Weighted cluster bounds for the Hubbard model with exchange on the two-leg ladder at n = 2/3

Spin-½ electrons move on an infinite one-dimensional lattice with sites A and B in each cell. Each cell's bonds, with the far end's cell offset in brackets, are of two types:
  α (legs): A–A(1), B–B(1), with t = 1, J = 1
  β (rungs): A–B, with t = 1.5, J = 2.25
Each site has three bonds.

  H = Σ_bonds [−t T_ij + J S_i·S_j] + Σ_sites U d_i,

with T_ij = Σ_σ (c†_iσ c_jσ + h.c.), n_i = n_i↑ + n_i↓, d_i = n_i↑ n_i↓ and S_i the spin at i. Here U = 2. There are n = 2/3 electrons per site, or 4/3 per cell, and e is the ground-state energy per site. How well do clusters of 2 to 8 sites bound e from below?

Bounds are rounded outwards (lower ones down, upper ones up), and levels are rounded down unless marked “about”. Unless stated otherwise, gaps and percentages come from the printed numbers.

Single bonds. Sharing each site's terms equally among its bonds writes H − μ Σ n_i, with μ = −3.2, as a sum of two-site operators h.
  α, 2 per cell: h = −T_12 + S_1·S_2 + (2/3)(d_1 + d_2) + (16/15)(n_1 + n_2). Its covalent and even ionic singlets form [[83/60, −2], [−2, 2.8]]. With N = 0 to 4 electrons the lowest levels are 0, 1/15, 251/120 − (1/24)√2593 ≥ −0.0301, 43/15 and 5.6.
  β, 1 per cell: h = −1.5 T_12 + 2.25 S_1·S_2 + (2/3)(d_1 + d_2) + (16/15)(n_1 + n_2). Its covalent and even ionic singlets form [[107/240, −3], [−3, 2.8]]. The levels are 0, −13/30, −1.5998, 71/30 and 5.6.
A cell has ⟨Σ n_i⟩ = 4/3, so e ≥ [2 × (−0.0301) − 1.5998 − 3.2 × 4/3]/2 ≥ −2.9634.

Upper bounds come from trial states. Uncorrelated sites, filled at random so as to minimize just the on-site terms, have energy 0. A Hartree–Fock state with no appreciable local spins and about equal densities on all sites gives e ≤ −1.5451. Matrix-product states of bond dimension 16, 40 and 100 give e ≤ −1.6385, −1.6502 and −1.6531. A gap is the distance from a lower bound to −1.6531, relative to the energy 1.6531 gained over the uncorrelated sites.

Anderson's clusters. Averaging a ground state over the lattice's symmetries keeps its energy and gives equivalent terms equal means. All sites are equivalent. So if a cluster operator h has the same total coefficient, for each type of term, as one cell of H − μ Σ n_i, then 2e − (4/3)μ = ⟨h⟩, which is at least the lowest level λ of h over all sectors of particle number and Sᶻ. Each bound has its own best μ, and a cluster's means refer to a mixture of the lowest states of h with the right density. The table gives the lower bound on e when each total is shared equally, and when the shares are optimized. Sites are named by position, so B1 is site B of cell 1.
row | sites | shape | bonds | largest sector | equal weights | optimized | gap | seconds
(a) | A0 B0 A1 | path | 1α 1β | 9 | −2.7308 | −2.5455 | 54% | <0.1
(b) | A0 B0 A1 B1 | 4-ring | 2α 2β | 36 | −1.9910 | −1.9910 | 20% | <0.1
(c) | A0 A1 B1 A2 | star | 2α 1β | 36 | −2.2746 | −2.0931 | 27% | <0.1
(d) | A0 B0 A1 B1 A2 | 4-ring, one dangling site | 3α 2β | 100 | −1.9225 | −1.8254 | 10% | 0.2
(e) | A0 B0 A1 B1 A2 B2 | two 4-rings | 4α 3β | 400 | −1.8287 | −1.7776 | 7.5% | 0.3
(f) | A0 B0 A1 B1 A2 B2 A3 | two 4-rings, one dangling site | 5α 3β | 1225 | −1.8485 | −1.7496 | 5.8% | 2
(g) | A0 B0 A1 B1 A2 B2 A3 B3 | three 4-rings | 6α 4β | 4900 | −1.7421 | −1.6999 | 2.8% | 3
With equal weights (f) loses to some smaller cluster.

Number the sites as listed, from 1. Row (a) has bonds α 13, β 12. Its optimized weights, at μ = −0.88, round to
  h = −2 T_13 − 1.5 T_12 + 2 S_1·S_3 + 2.25 S_1·S_2 + 1.36 d_1 + 0.67 d_2 + 1.97 d_3 + 2.18 n_1 − 0.23 n_2 − 0.19 n_3.
With 0, 1, 2, … electrons the lowest levels are about 0.00, −1.78, −3.917, −3.897, −3.00, 2.33, 7.52. The proved minimum gives e ≥ [−3.9175 − 0.88 × 4/3]/2 ≥ −2.5455.

Row (d) has bonds α 13 24 35, β 12 34. Its optimized weights, at μ = −0.64, round to
  h = −0.92 T_13 − 0.74 T_24 − 0.34 T_35 − 0.76 T_12 − 0.74 T_34 + 0.83 S_1·S_3 + 0.17 S_2·S_4 + S_3·S_5 + 0.36 S_1·S_2 + 1.89 S_3·S_4 + 1.47 d_1 + 1.38 d_2 + 0.2 d_3 + 0.76 d_4 + 0.19 d_5 + 0.01 n_1 + 0.07 n_2 + 0.94 n_3 + 0.13 n_4 + 0.13 n_5.
The levels are about 0.00, −1.35, −2.794, −2.799, −2.798, −2.74, −2.23, −0.63, 0.67, 3.68, 6.56. The proved minimum gives e ≥ [−2.7987 − 0.64 × 4/3]/2 ≥ −1.8261. A separate certificate, not shown, has less rounded coefficients, and its own minimum over all particle numbers gives −1.8254.

Row (e) has bonds α 13 24 35 46, β 12 34 56. Its optimized weights, at μ = −1.02, round to
  h = −2(T_13 + T_24 + T_35 + T_46)/4 − 0.76(T_12 + T_56)/2 − 0.74 T_34 + 2(S_1·S_3 + S_2·S_4 + S_3·S_5 + S_4·S_6)/4 + 0.43(S_1·S_2 + S_5·S_6)/2 + 1.82 S_3·S_4 + 2.74(d_1 + d_2 + d_5 + d_6)/4 + 1.26(d_3 + d_4)/2 + 0.86(n_1 + n_2 + n_5 + n_6)/4 + 1.18(n_3 + n_4)/2.
The levels are about 0.00, −0.86, −1.99, −2.13, −2.195, −1.80, −1.80, −0.65, 0.36, 1.57, 2.84, 5.68, 8.08. The proved minimum gives e ≥ [−2.1951 − 1.02 × 4/3]/2 ≥ −1.7776.

Row (g) has bonds α 13 24 35 46 57 68, β 12 34 56 78. In its certificate, at μ = −0.82, h is the sum over rows of the coefficient times the average of the operators.
operators | equal share | mean at equal shares (uncertified) | optimized coefficient, rounded
T_ij on α bonds, total −2:
  T_13, T_24, T_57, T_68 | 2/3 | 0.71 | −1.12
  T_35, T_46 | 1/3 | 0.63 | −0.88
T_ij on β bonds, total −1.5:
  T_12, T_78 | 1/2 | 1.20 | −0.42
  T_34, T_56 | 1/2 | 0.98 | −1.08
d_i, total 4:
  d_1, d_2, d_7, d_8 | 1/2 | 0.07 | 1.56
  d_3, d_4, d_5, d_6 | 1/2 | 0.05 | 2.44
S_i·S_j on α bonds, total 2:
  S_1·S_3, S_2·S_4, S_5·S_7, S_6·S_8 | 2/3 | −0.10 | 0.95
  S_3·S_5, S_4·S_6 | 1/3 | −0.05 | 1.05
S_i·S_j on β bonds, total 2.25:
  S_1·S_2, S_7·S_8 | 1/2 | −0.30 | 0.2
  S_3·S_4, S_5·S_6 | 1/2 | −0.18 | 2.05
n_i, total 1.64:
  n_1, n_2, n_7, n_8 | 1/2 | 0.73 | 0.23
  n_3, n_4, n_5, n_6 | 1/2 | 0.61 | 1.41
The levels are about 0.00, −0.76, −1.68, −1.98, −2.306, −2.306, −2.307, −2.09, −2.09, −1.53, −0.95, −0.31, 0.30, 1.84, 3.08, 5.28, 7.28. The proved minimum gives e ≥ [−2.3068 − 0.82 × 4/3]/2 ≥ −1.7001. A separate certificate with less rounded coefficients gives −1.6999. Equal weights let ⟨T_12⟩ exceed ⟨T_34⟩ by 0.22, and the optimum brings both to about 1.18.

Reweighting (g) gains 0.0422, or 47% of its gap at equal weights. By the unrounded bounds of separate runs, reweighting only S_i·S_j gives 59% of that gain, only T_ij gives 27%, only n_i gives 16% and only d_i gives 4%. Reweighting all but S_i·S_j gives 46%, all but T_ij gives 79%, all but n_i gives 84% and all but d_i gives 99%.

The gap 0.0468 of (g) splits among the terms of H by the difference of their uncertified means:
term | coefficient per site | mean in the bound | in the best trial state | part of the gap
T_ij on α bonds | −1 | 0.60524 | 0.55280 | 0.052
T_ij on β bonds | −0.75 | 1.18211 | 1.19727 | −0.011
d_i | 2 | 0.05975 | 0.06001 | 0.001
S_i·S_j on α bonds | 1 | −0.05502 | −0.04589 | 0.009
S_i·S_j on β bonds | 1.125 | −0.24220 | −0.24578 | −0.004

Result: −1.6999 ≤ e ≤ −1.6531, a gap of 2.8%. The lower bound comes from the separate certificate for row (g). The best mean-field energy found, −1.5451, is too high by 0.1080 to 0.1548.